XY triangular-lattice fragment of five spins with a staggered mode

With Pauli matrices X, Y, Z, and no cut-off on the quanta, whose energy is the unit,
H = h + a†a + gV(a + a†), g = 0.3,
h = X₁X₂ + Y₁Y₂ + X₁X₃ + Y₁Y₃ + X₂X₃ + Y₂Y₃ + X₂X₄ + Y₂Y₄ + X₂X₅ + Y₂Y₅ + X₃X₄ + Y₃Y₄ + X₄X₅ + Y₄Y₅,
V = X₁ − X₂ − X₃ + X₄ + X₅.
Enclose the lowest energy E.

Bounds are rounded outwards (lower ones down, upper ones up). Gaps come from the printed numbers.

h has the lowest level −5.338. With |A|² = A†A, dropping |a + gV|² leaves h − 0.09V² ≥ −6.570, where
V² = 5 − 2(X₁X₂ + X₁X₃ − X₁X₄ − X₁X₅ − X₂X₃ + X₂X₄ + X₂X₅ + X₃X₄ + X₃X₅ − X₄X₅).
The bound ignores the commutators
C = [h, V] = 2i(Y₁Z₂ − Z₁Y₂ + Y₁Z₃ − Z₁Y₃ + Y₂Z₃ + Z₂Y₃ − Y₂Z₄ + Z₂Y₄ − Y₂Z₅ + Z₂Y₅ − Y₃Z₄ + Z₃Y₄ − Y₄Z₅ − Z₄Y₅),
D = [V, C] = −8(Y₁Y₂ + Z₁Z₂ + Y₁Y₃ + Z₁Z₃ + Y₂Y₃ − Z₂Z₃ + Y₂Y₄ + Z₂Z₄ + Y₂Y₅ + Z₂Z₅ + Y₃Y₄ + Z₃Z₄ + Y₄Y₅ − Z₄Z₅),
C†C = 56 − 8(X₁X₂ − Y₁Y₂ + Z₁Z₂ + X₁X₃ − Y₁Y₃ + Z₁Z₃ − Y₁Y₅ − Z₁Z₅ − X₂X₃ + X₂X₄ + X₂X₅ − Y₂Y₅ + Z₂Z₅ + X₃X₄ − Y₃Y₄ + Z₃Z₄ − X₄X₅ − Y₄Y₅ − Z₄Z₅) + 16(Y₁Y₄ + Z₁Z₄ + Y₂Y₃ + Z₂Z₃ + Y₂Y₄ − Z₂Z₄ + Y₃Y₅ − Z₃Z₅) − 8(Y₁Y₂Z₃Z₄ + Y₁Z₂Y₃Z₄ + Z₁Y₂Z₃Y₄ + Z₁Z₂Y₃Y₄ + Y₁Y₂Z₃Z₅ − Y₁Z₂Z₃Y₅ − Z₁Y₂Y₃Z₅ + Z₁Z₂Y₃Y₅ + Y₁Z₂Y₄Z₅ + Y₁Z₂Z₄Y₅ − Z₁Y₂Y₄Z₅ − Z₁Y₂Z₄Y₅ + Y₁Z₃Y₄Z₅ + Y₁Z₃Z₄Y₅ − Z₁Y₃Y₄Z₅ − Z₁Y₃Z₄Y₅ − Y₂Y₃Z₄Z₅ + Y₂Z₃Z₄Y₅ + Z₂Y₃Y₄Z₅ − Z₂Z₃Y₄Y₅) + 16(Y₁Z₂Z₃Y₄ + Z₁Y₂Y₃Z₄ − Y₂Z₃Y₄Z₅ − Z₂Y₃Z₄Y₅).

Eigenstates have ⟨[H, Va]⟩ = ⟨(C − V)a − gV²⟩ = 0. Adding cg times this and its adjoint turns the square into |a + g(1 − c)V − gcC|², and leaves h − g²[(1 + c²)V² − c(1 − c)D + c²C†C]. Its lowest level, a lower bound on E for any c, is at least −6.486 at c = 0.03, −6.443 at 0.05, −6.385 at 0.1, −6.399 at 0.15 and −6.496 at 0.2 (near the best of eleven values tried, 9 ms in all). For c = 0.1 the operator is
h − 0.0909V² + 0.0081D − 0.0009C†C = −0.5049 + 1.189(X₁X₂ + X₁X₃ + X₂X₄ + X₂X₅ + X₃X₄) + 0.928(Y₁Y₂ + Y₁Y₃ + Y₂Y₅ + Y₃Y₄ + Y₄Y₅) − 0.0576(Z₁Z₂ + Z₁Z₃ + Z₂Z₅ + Z₃Z₄ − Z₄Z₅) − 0.1818(X₁X₄ + X₁X₅ − X₃X₅) − 0.0144(Y₁Y₄ + Z₁Z₄ + Y₃Y₅ − Z₃Z₅) − 0.0072(Y₁Y₅ + Z₁Z₅) + 0.811(X₂X₃ + X₄X₅) + 0.9208(Y₂Y₃ + Y₂Y₄) + 0.0504(Z₂Z₃ − Z₂Z₄) + 0.0072(Y₁Y₂Z₃Z₄ + Y₁Z₂Y₃Z₄ + Z₁Y₂Z₃Y₄ + Z₁Z₂Y₃Y₄ + Y₁Y₂Z₃Z₅ − Y₁Z₂Z₃Y₅ − Z₁Y₂Y₃Z₅ + Z₁Z₂Y₃Y₅ + Y₁Z₂Y₄Z₅ + Y₁Z₂Z₄Y₅ − Z₁Y₂Y₄Z₅ − Z₁Y₂Z₄Y₅ + Y₁Z₃Y₄Z₅ + Y₁Z₃Z₄Y₅ − Z₁Y₃Y₄Z₅ − Z₁Y₃Z₄Y₅ − Y₂Y₃Z₄Z₅ + Y₂Z₃Z₄Y₅ + Z₂Y₃Y₄Z₅ − Z₂Z₃Y₄Y₅) − 0.0144(Y₁Z₂Z₃Y₄ + Z₁Y₂Y₃Z₄ − Y₂Z₃Y₄Z₅ − Z₂Y₃Z₄Y₅).

The adiabatic bound works with the coordinate q = (a + a†)/2 instead. The zero-point energy of an oscillator of frequency κ gives a†a ≥ (1 − κ²)q² − (1 − κ)/2, and what is left can be minimized at each q. The lowest level of h + 0.6qV is concave in q, so it lies above its chords, and its slope is at most 3 in size. At q = 0, ±0.25, …, ±1.75 it is at least −5.339, −5.65, −6.076, −6.588, −7.162, −7.779, −8.426, −9.093. With κ = 0.15 the worst piece is −4.544 − 2.588q + 0.9775q² − 0.425, at q ≈ 1.324, so E ≥ −6.682. A finer and wider grid gives −6.679 at κ = 0.15, and a coherent state at q = 1.25 gives E ≤ −6.215.

Ritz gives −5.745 with 1 quantum, −5.989 with 2, −6.212 with 4 and −6.27232 with 8. From below, E ≥ x if every 32×32 pivot Fₙ = h + n − x − (n + 1)g²VFₙ₊₁⁻¹V is positive, where a completed square shows Fₙ ≥ n/2 for large n. With that and Ritz at 23 quanta, E is in [−6.2728869, −6.2728868] (50 ms). Relative to the shift from h's level (≈ 0.935) the gaps are 32% (square), 12% (commutator) and 43% (adiabatic).

uncertified means | h | V² | D | C†C
lowest level at c = 0 | −4.99 | 17.60 | 35.35 | 79.84
at c = 0.1 | −4.88 | 18.65 | 32.41 | 85.01
Ritz state, with ⟨a†a⟩ ≈ 1.5 | −4.67 | 19.77 | 29.64 | 98.32

As g varies, with the lower bounds on the left:
g | square | commutator (c) | adiabatic (κ) | E | coherent state
0.075 | −5.394 | −5.378 (0.15) | −5.485 (0.85) | [−5.367, −5.366] | −5.353
0.15 | −5.577 | −5.511 (0.15) | −5.697 (0.6) | [−5.468, −5.467] | −5.420
0.225 | −5.940 | −5.802 (0.15) | −6.041 (0.35) | [−5.712, −5.711] | −5.633
0.3 | −6.570 | −6.385 (0.1) | −6.679 (0.15) | [−6.273, −6.272] | −6.215
0.45 | −8.870 | −8.707 (0.05) | −9.104 (0.05) | [−8.634, −8.633] | −8.615
0.6 | −12.537 | −12.403 (0.05) | −12.858 (0.05) | [−12.367, −12.366] | −12.358